Temple's bound for H₉⁸⁺ as a capped square antiprism

Nuclei 1–4 (charge 1) are at height z = 1.6, 2.8 from the z axis, at azimuths 0°, 90°, 180° and 270°; nuclei 5–8 (charge 1) are at height z = −1.6, 2.8 from the z axis, at azimuths 45°, 135°, 225° and 315°; nucleus 9 (charge 1) is at (0,0,6.4). They are held fixed. An electron in ℝ³, at distances r₁, …, r₉ from them, has H = −½Δ − 1/r₁ − … − 1/r₉ in atomic units. We enclose its ground energy E from a trial function's mean ⟨H⟩ and variance σ².

Bounds are rounded outwards (lower ones down, upper ones up), and gaps come from the printed numbers. Each basis's ⟨H⟩ and Eckart's numerator are rounded up, and ρ and Eckart's denominator down.

The point group C₄v makes the sites within {1–4} and {5–8} equivalent. The distances, which the sums use unrounded, are
site | to 1–4 | to 5–8 | to 9 | others' charge/distance, summed | ⟨H⟩ in its 1s orbital
1 | 3.96 (×2), 5.6 | 3.85 (×2), 6.08 (×2) | 5.56 | 1.71 | −2.21
5 | 3.85 (×2), 6.08 (×2) | 3.96 (×2), 5.6 | 8.48 | 1.65 | −2.15
9 | 5.56 (×4) | 8.48 (×4) | – | 1.19 | −1.69

The ground state has no node, so the group leaves it unchanged, and all trial functions below are invariant too. If ρ is at most the next level of that symmetry, then ⟨(H−E)(H−ρ)⟩ ≥ 0, so E ≥ ⟨H⟩ − σ²/(ρ − ⟨H⟩) once ⟨H⟩ < ρ. Birman–Schwinger with N Sturmian shells on each of the 9 sites and a bounded tail certifies these floors under the first three such levels:
N | lowest | second | third | time
2 | −6.73 | −6.73 | −6.73 | 10 ms
4 | −3.40 | −3.39 | −3.39 | 10 ms
6 | −2.60 | −2.48 | −2.31 | 40 ms
8 | −2.49 | −2.29 | −1.95 | 80 ms
12 | −2.47 | −2.24 | −1.90 | 1.0 s
14 | −2.463 | −2.226 | −1.894 | 2.2 s
So take ρ = −2.23.

As a first trial function u, add up
10e^(−0.25rᵢ²) + 10e^(−1.5rᵢ²) for i = 1–4;
7e^(−0.25rᵢ²) + 6e^(−1.5rᵢ²) for i = 5–8;
e^(−0.25r₉²).
With T = −½Δ and V = T − H, normalized u has ⟨T⟩ = 0.289, ⟨V⟩ = 2.639, ‖Tu‖² = 0.432, 2⟨Tu,Vu⟩ = 2.240 and ⟨V²⟩ = 7.594. So ⟨H⟩ is in [−2.350, −2.349] and σ² = ‖Hu‖² − ⟨H⟩² ≈ 0.432 − 2.240 + 7.594 − 5.521, from unrounded integrals, is at most 0.266, which gives E ≥ −2.350 − 0.266/0.119 ≥ −4.59.

Now give each site Gaussians with exponents 0.012×2.5ʲ, j = 0–31 for s, 1–10 for p, 1–6 for d and 2–4 for f, and keep their combinations of that symmetry; the interval integrals take 17 s. Temple uses the Ritz vector, and Lehmann's bound is Temple's maximized over the basis, which grows in j or in angular momentum, whichever gives the smaller σ². The split is the percentage of σ² within 0.15 of a site, from 0.15 to 1.5, and beyond 1.5 (uncertified).
basis | size | ⟨H⟩ | σ² ≤ | split | Temple | Lehmann | its gap/(−E)
s, j≤3 | 12 | −2.310 | 0.236 | 23/44/33 | −5.26 | −5.16 | 116%
sp, j≤3 | 27 | −2.404 | 0.136 | 30/50/20 | −3.19 | −3.10 | 28%
spd, j≤3 | 48 | −2.421 | 0.118 | 35/53/12 | −3.04 | −2.88 | 19%
spd, j≤6 | 93 | −2.457 | 0.112 | 84/15/1 | −2.96 | −2.75 | 12%
spd, j≤10 | 125 | −2.4592 | 0.0252 | 97/1/2 | −2.570 | −2.551 | 3.7%
spd, j≤15 | 140 | −2.4592 | 0.00317 | 85/2/13 | −2.474 | −2.473 | 0.56%
spd, j≤20 | 155 | −2.45926 | 0.000763 | 37/9/54 | −2.4626 | −2.4622 | 0.12%
spdf, j≤20 | 182 | −2.45945 | 0.000285 | 94/1/5 | −2.4607 | −2.4607 | 0.051%
spdf, j≤25 | 197 | −2.459451 | 4.60×10⁻⁵ | 62/9/29 | −2.45966 | −2.45964 | 0.0077%
spdf, j≤31 | 215 | −2.4594511 | 2.06×10⁻⁵ | 15/20/65 | −2.459541 | −2.459527 | 0.0031%
In the last row Temple's bound is 2.06×10⁻⁵/0.229 ≈ 9.0×10⁻⁵ under ⟨H⟩, and beats the Sturmian floor −2.463.

Raising the top exponent from 114 to 11176 divides σ² by 7.9 and lifts Temple's bound by 0.096, while the unrounded ⟨H⟩ moves by 8×10⁻⁶. A missing cusp costs variance in proportion to (charge × ψ)² at the site. The best ψ has |ψ| = 0.16 at {1–4}, |ψ| = 0.12 at {5–8} and |ψ| = 0.0029 at {9}, which, counting every site, predicts shares of 64%, 36% and <1%; within 0.15 of the sites, the row spd, j≤10 has 65%, 35% and <1%.

Leaving out some of the 215 functions moves the two unrounded bounds as follows:
left out | ⟨H⟩ rises by | Lehmann falls by
j>10 | 8.2×10⁻⁶ | 0.088
exponents up to 0.03 | 4.6×10⁻⁷ | 4.2×10⁻⁶
p | 0.0029 | 0.030
d | 0.0054 | 0.026
f | 0.00019 | 0.0014
those on {1–4} | 0.028 | 0.021
those on {5–8} | 0.014 | 0.0084
those on {9} | 4.8×10⁻⁶ | 3.8×10⁻⁵

The second level's floor from N = 6, −2.48, is under E itself and can't serve as ρ. With ρ = −2.29 from N = 8, Temple's last gap would be 0.00012 in place of 9.0×10⁻⁵. Ignoring symmetry, ρ couldn't exceed the first excited level, about −2.289 (uncertified), which would widen the gap at least 1.3-fold. Lehmann's method with two levels under ρ = −1.9 gives E ≥ −2.459482. Its floor for the second level of this symmetry, with the second Ritz value, puts that level in [−2.218392, −2.218296], which is [0.24105, 0.24119] above E. By Eckart's inequality, at most (⟨H⟩ − E)/(ρ − E) ≤ 3.1×10⁻⁵/0.229 ≤ 0.00014 of the last Ritz vector's squared norm lies outside the true state. Altogether −2.459482 ≤ E ≤ −2.4594511.